Ground-state bootstrap of two coupled Kerr oscillators with one-photon driving

Bosonic modes a and b have, with no cut-off on the number of quanta,
  H = a†²a² + a†a + 2b†²b² − 4b†b − 3(b† + b) + 0.25(a†b + b†a).
Bound its lowest eigenvalue E₀ on both sides.

Bounds, including derived ones, are rounded outwards (lower ones down, upper ones up). Widths and growth factors come from the printed numbers, and keep two significant digits.

Means are taken in a ground state, averaged over complex conjugation, so they are real. The equations of motion are
  [a, H] = 2a†a² + a + 0.25b
  [b, H] = 4b†b² + 0.25a − 4b − 3
Stationarity, ⟨[O, H]⟩ = 0, gives
  O = a: 2⟨a†a²⟩ + ⟨a⟩ + 0.25⟨b⟩ = 0
  O = b: 4⟨b†b²⟩ + 0.25⟨a⟩ − 4⟨b⟩ − 3 = 0
  O = a²: 4⟨a†a³⟩ + 4⟨a²⟩ + 0.5⟨ab⟩ = 0
  O = a†b: −2⟨a†b†a²⟩ + 4⟨b†²ab⟩ + 0.25⟨a†a⟩ − 5⟨b†a⟩ − 0.25⟨b†b⟩ − 3⟨a⟩ = 0
  O = ab: 2⟨a†a²b⟩ + 4⟨b†ab²⟩ + 0.25⟨a²⟩ − 3⟨ab⟩ + 0.25⟨b²⟩ − 3⟨a⟩ = 0
No operator lowers the ground energy, so ⟨O†[H, O]⟩ ≥ 0:
  O = a: −2⟨a†²a²⟩ − ⟨a†a⟩ − 0.25⟨b†a⟩ ≥ 0
  O = a†: 2⟨a†²a²⟩ + 5⟨a†a⟩ + 0.25⟨b†a⟩ + 1 ≥ 0
  O = b: −4⟨b†²b²⟩ − 0.25⟨b†a⟩ + 4⟨b†b⟩ + 3⟨b⟩ ≥ 0
  O = b†: 4⟨b†²b²⟩ + 0.25⟨b†a⟩ + 4⟨b†b⟩ − 3⟨b⟩ − 4 ≥ 0
  O = a†a: −0.25⟨b†a⟩ ≥ 0
  O = a†b: 2⟨a†²b†a²b⟩ − 4⟨a†b†²ab²⟩ − 0.25⟨a†b†a²⟩ + 9⟨a†b†ab⟩ + 0.25⟨b†²ab⟩ − 4⟨b†²b²⟩ + 3⟨a†ab⟩ − 0.25⟨b†a⟩ + 5⟨b†b⟩ + 3⟨b⟩ ≥ 0

For a short certificate, H equals −10.8 + v†Gv, where the positive pivots of G's Gaussian elimination show that it is a sum of squares:
  v = (a², b†b, b, a, b†, a†, 1), G = [1, 0, 0, 0, 0, 0, −0.039; 0, 2, 0.8714, 0.0728, −0.8714, −0.0728, −3.867; 0, 0.8714, 1.1681, 0.2231, 0, −0.0398, −3.114; 0, 0.0728, 0.2231, 0.991527, 0.0398, 0.039, −0.171; 0, −0.8714, 0, 0.0398, 0.5659, 0.0269, 0.9854; 0, −0.0728, −0.0398, 0.039, 0.0269, 0.008473, 0.171; −0.039, −3.867, −3.114, −0.171, 0.9854, 0.171, 10.225627], pivots ≈ 1.0, 2.0, 0.79, 0.94, 0.0029, 0.0037, 0.044
So E₀ ≥ −10.8.

By themselves, squares O†O with O above degree 2 add nothing, since their leading terms can't cancel. They count in the rows that impose both ⟨O†O⟩ ≥ 0 and ⟨O†[H, O]⟩ ≥ 0. The table has the least and greatest ⟨H⟩ that the constraints allow, for all O up to a degree, from exactly checked semidefinite duals. The width between them is relative to 1.60, the best upper bound's gain over the best coherent state, whose energy is about −8.962.

constraints | free moments | lower | upper | width | seconds
squares only | 37 | −10.568 | none | — | 0.04
both, degree 2 | 51 | −10.568 | −8.96 | 1.0 | 0.08
both, degree 3 | 120 | −10.55718245 | −10.557149 | 2.1×10⁻⁵ | 2
both, degree 4 | 228 | −10.55718221 | −10.55718220 | 6.3×10⁻⁹ | 30

A trial state with 30 oscillator states a mode gives E₀ ≤ −10.55718220. With constraints left out at degree 3, each bound's distance from the opposite end of the best interval, [−10.55718221, −10.55718220], grows by the factor in brackets:

restriction | lower | upper
O above degree 2 only annihilates | −10.5620 (×19000) | −10.458 (×3000)
O above degree 2 has at most one creation operator | −10.5596 (×9700) | −10.540 (×520)
no O above degree 2 mixes modes | −10.5571875 (×21) | −10.5561 (×33)
⟨O†[H, O]⟩ ≥ 0 only to degree 2, stationarity kept | −10.55804 (×3400) | −10.5476 (×290)
⟨O†O⟩ only to degree 2 | −10.5599 (×11000) | −10.5495 (×230)

With ⟨H⟩ at most the trial state's energy, the constraints bound other means, beside uncertified values.

mean of | certified at degree 3 | an optimum with squares only
a†a | [0.08794, 0.08795] | 0.088
b†b | [1.92635, 1.92636] | 1.93
a†²a² | [0.002011, 0.002013] | 0.0020
a† + a | [−0.58498, −0.58497] | −0.58
a†² + a² | [0.08597, 0.08598] | 0.086
a†b + b†a | [−0.77014, −0.77012] | −0.77
a†b† + ab | [−0.70709, −0.70708] | −0.70
a†b†ab | [0.15989, 0.15990] | 0.16

The best coherent state, rounded to a = −0.3 and b = 1.3, gives E₀ ≤ −8.944. On the Fock states |0, 1⟩, |0, 2⟩, |0, 3⟩, |1, 1⟩, |1, 2⟩,
  H = [−4, −3√2, 0, 0, 0; −3√2, −4, −3√3, 0.25√2, 0; 0, −3√3, 0, 0, 0.25√3; 0, 0.25√2, 0, −3, −3√2; 0, 0, 0.25√3, −3√2, −3],
and the vector (0.72, 1, 0.53, −0.12, −0.11) gives E₀ ≤ −9.86. The ratio ⟨a†²a²⟩/⟨a†a⟩² is in [0.2599, 0.2603], so the number distribution is narrower than Poisson's. The variance of a + a† is in [0.9196, 0.9197], below the vacuum's 1. The covariance of a†a and b†b is negative, in [−0.009534, −0.009503].